Partition function of an Ising spin glass on a sawtooth ring of 5 triangles

Spins σ = ±1 on sites a to j have H = −ΣJσσ′ over 15 bonds.
J = 1: ac, aj, bc, cd, de, ef, fg, ij
J = −1: ab, ai, ce, eg, gh, gi, hi
Bound ln Z at kT = 2.

Bounds are rounded outwards (lower ones down, upper ones up), and the gaps between them come from the printed numbers.

As a trial state, keep only the tree ac, bc, cd, ce, eg, fg, gh, gi, ij. Correlations multiply along it, with t = tanh(1/2) = 0.4621, so the other bonds' J⟨σσ⟩ are: ab via c, −t²; ai via ceg, t⁴; aj via cegi, −t⁵; de via c, −t²; ef via g, −t²; hi via g, −t². Gibbs–Bogoliubov adds (−4t² + t⁴ − t⁵)/T to 10 ln 2 + 9 ln cosh(1/2), so ln Z ≥ 7.597. Retuning the tree's correlations gives 7.713, with fg moving most, to 0.32.

If a random tree contains each bond with probability ρ, then H is the mean of tree models with couplings J/ρ, and convexity bounds ln Z from above. With the two trees
ab, bc, cd, de, ef, eg, gh, gi, ij
ac, ai, aj, bc, cd, ce, ef, fg, hi
equally likely, ln Z ≤ 10 ln 2 + 6 ln cosh(1) + 3 ln cosh(1/2) ≤ 9.895. Over all 810 spanning trees, ρ is the effective resistance: 8/15 on ac, ai, ce, eg, gi; 19/30 on ab, aj, bc, cd, de, ef, fg, gh, hi, ij. That gives 9.761.

Any n sites can hold Σρ ≤ n − 1, and within that limit the best ρ evens out |J|/ρ. The densest part is the whole graph, with Σ|J| = 15 for nine tree bonds. So ln Z ≤ 10 ln 2 + 9 ln cosh(5/6) ≤ 9.751, whatever the signs.

Splitting Z by the relative signs of some spins merges them into one, which feels the sum of their fields. Each line bounds one branch's ln Z with its own best ρ, after any constant ΣJσσ′/T among the merged spins.
a = b: field 2c − i + j; −1/2 + 9 ln 2 + ln cosh(1) + 7 ln cosh(6/7) ≤ 8.480
a = −b: field −i + j; 1/2 + 9 ln 2 + 8 ln cosh(3/4) ≤ 8.805
a = b = j: field 2c; 8 ln 2 + ln cosh(1) + 6 ln cosh(3/4) ≤ 7.529
a = b = −j: field 2c − 2i; −1 + 8 ln 2 + 2 ln cosh(1) + 5 ln cosh(9/10) ≤ 7.212
a = −b = j: field 0; 1 + 8 ln 2 + 6 ln cosh(3/4) ≤ 8.095
a = −b = −j: field −2i; 8 ln 2 + ln cosh(1) + 6 ln cosh(3/4) ≤ 7.529
a = b = j = c: field d − e; 1 + 7 ln 2 + 6 ln cosh(3/4) ≤ 7.402
a = b = j = −c: field −d + e; −1 + 7 ln 2 + 6 ln cosh(3/4) ≤ 5.402
a = b = −j = c: field d − e − 2i; 7 ln 2 + ln cosh(1) + 5 ln cosh(9/10) ≤ 7.085
a = b = −j = −c: field −d + e − 2i; −2 + 7 ln 2 + ln cosh(1) + 5 ln cosh(9/10) ≤ 5.085
a = −b = j = c: field d − e; 1 + 7 ln 2 + 6 ln cosh(3/4) ≤ 7.402
a = −b = j = −c: field −d + e; 1 + 7 ln 2 + 6 ln cosh(3/4) ≤ 7.402
a = −b = −j = c: field d − e − 2i; 7 ln 2 + ln cosh(1) + 5 ln cosh(9/10) ≤ 7.085
a = −b = −j = −c: field −d + e − 2i; 7 ln 2 + ln cosh(1) + 5 ln cosh(9/10) ≤ 7.085
The table sums Z over these branches and those of further splits, giving each its own retuned tree for the lower bound. The spins are picked greedily for the upper bound, in an untimed search. Gaps are relative to ln Z − 10 ln 2, which by enumeration is 1.284.
spins merged | ln Z ≥ | ln Z ≤ | gap | time
ab | 7.830 | 9.349 | 118% | 0.09 s
abj | 7.935 | 9.031 | 85% | 0.1 s
abjc | 7.927 | 9.092 | 91% | 0.3 s
abjcd | 8.031 | 8.774 | 58% | 0.4 s
abjcdg | 8.074 | 8.758 | 53% | 0.7 s
abjcdge | 8.144 | 8.486 | 27% | 1 s

Of five rings of 3 bonds, all are frustrated. Enumeration gives the levels −5 (×244), −1 (×400), 3 (×280), 7 (×80), … and ln Z = 8.215. Bethe's choice ρ = 1 gives 8.733, which the bounds already show to be too high. At other temperatures, without branching, ln Z is bounded as follows.
T | tree ≥ | exact | reweighted ≤
8 | 6.99 | 7.04 | 7.13
4 | 7.16 | 7.32 | 7.70
1 | 9.34 | 10.53 | 16.01
1/2 | 13.57 | 15.50 | 30.71